Cutting a C₁₄H₁₄ cation with one hexagon into fragments: lower bounds in the Hubbard model

The neutral parent is C₁₄H₁₄, with the SMILES [CH2]C(=C)C=CC=C1C=CC=C([CH2])C1=C. Its 14 carbons, numbered in that order, have one π orbital each, and the 14 bonds are 1–2–3, 4–5–…–12, 13–14, 2–4, 7–13 and 11–13. The Hamiltonian is H = −t Σ hᵢⱼ + U Σ nᵢ↑nᵢ↓, where hᵢⱼ = Σσ (c†ᵢσ cⱼσ + h.c.) hops along a bond. Here t = 1 and U = 4, so energies are in units of t.

We bound E₀, the lowest energy of this finite lattice model with 13 π electrons, using interacting pieces of at most six atoms.

Bounds are rounded outwards (lower ones down, upper ones up), unless marked “about”. Gaps and percentages come from the printed numbers.

From above, the best determinant found gives −7.330 and a matrix-product state of bond dimension 200 gives E₀ ≤ −9.016, with a hopping energy of −13.6. For a lower bound, put xᵢ = nᵢ − 1 and qᵢ = xᵢ²/2. Since Σxᵢ = −1, the on-site terms equal 4Σqᵢ − 2, and any multiple μ(Σxᵢ + 1) can be subtracted. If H is cut into pieces, E₀ is at least the sum of their lowest eigenvalues, each taken over all electron numbers N and spins S (Anderson's bound).

Start with the bonds. Each term is shared equally among those of the 14 pieces that contain it. Here μ = −2.4, which leaves a constant of 0.4. Like pieces share a row.

piece | how many | N, S | energy ≥
−h₁₂ + 4q₁ + (4/3)q₂ + 2.4x₁ + 0.8x₂ | 4 | 1, 1/2 | −1.276
−h₂₄ + (4/3)q₂ + 2q₄ + 0.8x₂ + 1.2x₄ | 4 | 2, 0 | −1.350
−h₄₅ + 2(q₄ + q₅) + 1.2(x₄ + x₅) | 4 | 2, 0 | −1.237
−h₇,₁₃ + (4/3)(q₇ + q₁₃) + 0.8(x₇ + x₁₃) | 2 | 2, 0 | −1.442

So E₀ ≥ 0.4 − 4×1.276 − 4×1.350 − 4×1.237 − 2×1.442 = −17.936. The pieces' ground states disagree: ⟨q₂⟩ is 0.158 in {2, 4} but 0.217 in {2, 3} (the symmetry-averaged trial state has 0.131). Moving a little of a term to the piece where it contributes the higher energy raises the sum.

The next table tunes the shares, then adds a free-electron piece that spans the whole graph (its minimum is −Σ|one-electron levels|), and then lets overlapping pieces trade terms Sᵢ·Sⱼ, xᵢxⱼ and longer hops that cancel in the sum. Each entry has its own tuned μ. A piece that lies inside a larger one is dropped. A linking piece is a bond that those rings miss, with its neighbours if that makes at most six.

pieces | how many | atoms in each | equal | tuned | free piece | trades | gap/hopping energy | seconds
bonds | 14 | 2 | −17.79 | −17.71 | −14.01 | −14.01 | 37% | 3.0
stars (an atom and its neighbours) | 10 | 3–4 | −11.29 | −10.38 | −10.38 | −10.35 | 9.8% | 5.3
connected triples | 18 | 3 | −12.57 | −11.94 | −11.75 | −11.59 | 19% | 6.6
hexagons with linking pieces | 7 | 4–6 | −11.10 | −9.91 | −9.91 | −9.80 | 5.8% | 14
connected sets of four | 24 | 4 | −12.32 | −10.15 | −10.15 | −10.04 | 7.5% | 23
bonds with all their neighbours | 10 | 4–6 | −11.08 | −9.88 | −9.88 | −9.76 | 5.5% | 29

For the bonds with all their neighbours, the three steps remove 58%, 0% and 6% of the equal shares' gap. Without the free piece, the tuned bonds do worse than simply dropping U, which gives about −16.78.

Here is a whole certificate on the bonds with all their neighbours, with the shares from the column “tuned” rounded. Here μ = −1.06, which leaves a constant of −0.94. One piece is left with no terms. A piece's slack is its mean in the trial state less its bound.

piece | copies | N, S | energy ≥ | slack
−(h₁₂ + h₂₃ + h₂₄) − 0.4h₄₅ + 4(q₁ + q₂ + q₃) + 2.94q₄ + 0.65q₅ + 1.06(x₁ + x₂ + x₃) + 0.73x₄ + 0.31x₅ | 1 | 4, 1 | −1.957 | 0.088
−0.6h₄₅ − 0.95h₅₆ − 0.38h₆₇ + 1.06q₄ + 3.28q₅ + 2.92q₆ + 0.4q₇ + 0.33x₄ + 0.71x₅ + 0.75x₆ + 0.19x₇ | 1 | 4, 0 | −1.369 | 0.186
−0.05h₅₆ − 0.13h₆₇ − 0.1h₇₈ − 0.07h₇,₁₃ + 0.07q₅ + 0.38q₆ + 0.48q₇ + 0.14q₈ + 0.05q₁₃ + 0.04x₅ + 0.11x₆ + 0.1x₇ + 0.03x₈ + 0.01x₁₃ | 1 | 4, 1 | −0.236 | 0.039
−0.03h₆₇ − 0.04h₇₈ − 0.02h₇,₁₃ − 0.01h₈₉ + 0.03q₆ + 0.14q₇ + 0.12q₈ + 0.02q₉ + 0.01q₁₃ + 0.01(x₆ + x₉) + 0.03(x₇ + x₈) | 1 | 4, 1 | −0.068 | 0.012
−0.46h₆₇ − 0.49h₇₈ − 0.7h₇,₁₃ − 0.23h₁₁,₁₃ − 0.55h₁₃,₁₄ + 0.67q₆ + 2.48q₇ + 0.77q₈ + 0.12q₁₁ + 2.09q₁₃ + 2.2q₁₄ + 0.19x₆ + 0.52x₇ + 0.21x₈ + 0.03x₁₁ + 0.56x₁₃ + 0.58x₁₄ | 1 | 6, 0 | −1.537 | 0.173
−0.37h₇₈ − 0.86h₈₉ − 0.57h₉,₁₀ + 0.41q₇ + 2.76q₈ + 2.98q₉ + 0.99q₁₀ + 0.2x₇ + 0.71x₈ + 0.72x₉ + 0.32x₁₀ | 1 | 3, 1/2 | −1.283 | 0.153
−0.21h₇,₁₃ − 0.34h₁₀,₁₁ − 0.46h₁₁,₁₂ − 0.5h₁₁,₁₃ − 0.45h₁₃,₁₄ + 0.09q₇ + 0.57q₁₀ + 1.81q₁₁ + 1.89q₁₂ + 1.64q₁₃ + 1.8q₁₄ + 0.02x₇ + 0.17x₁₀ + 0.5x₁₁ + 0.53x₁₂ + 0.44x₁₃ + 0.48x₁₄ | 1 | 6, 0 | −1.192 | 0.082
−0.13h₈₉ − 0.21h₉,₁₀ − 0.09h₁₀,₁₁ + 0.21q₈ + 0.7(q₉ + q₁₀) + 0.09q₁₁ + 0.08x₈ + 0.17x₉ + 0.14x₁₀ + 0.04x₁₁ | 1 | 4, 0 | −0.305 | 0.042
−0.22h₉,₁₀ − 0.57h₁₀,₁₁ − 0.54h₁₁,₁₂ − 0.27h₁₁,₁₃ + 0.3q₉ + 1.74q₁₀ + 1.98q₁₁ + 2.11q₁₂ + 0.21q₁₃ + 0.16x₉ + 0.43x₁₀ + 0.49x₁₁ + 0.53x₁₂ + 0.05x₁₃ | 1 | 4, 0 | −1.000 | 0.095

So E₀ ≥ −0.94 − 1.957 − 1.369 − 0.236 − 0.068 − 1.537 − 1.283 − 1.192 − 0.305 − 1.000 = −9.887. The slacks add up to 0.870, which is this certificate's gap up to rounding, and 21% of that lies in the piece on {4, 5, 6, 7}. The best entry in the table of all the cuts gives −9.76 ≤ E₀ ≤ −9.016.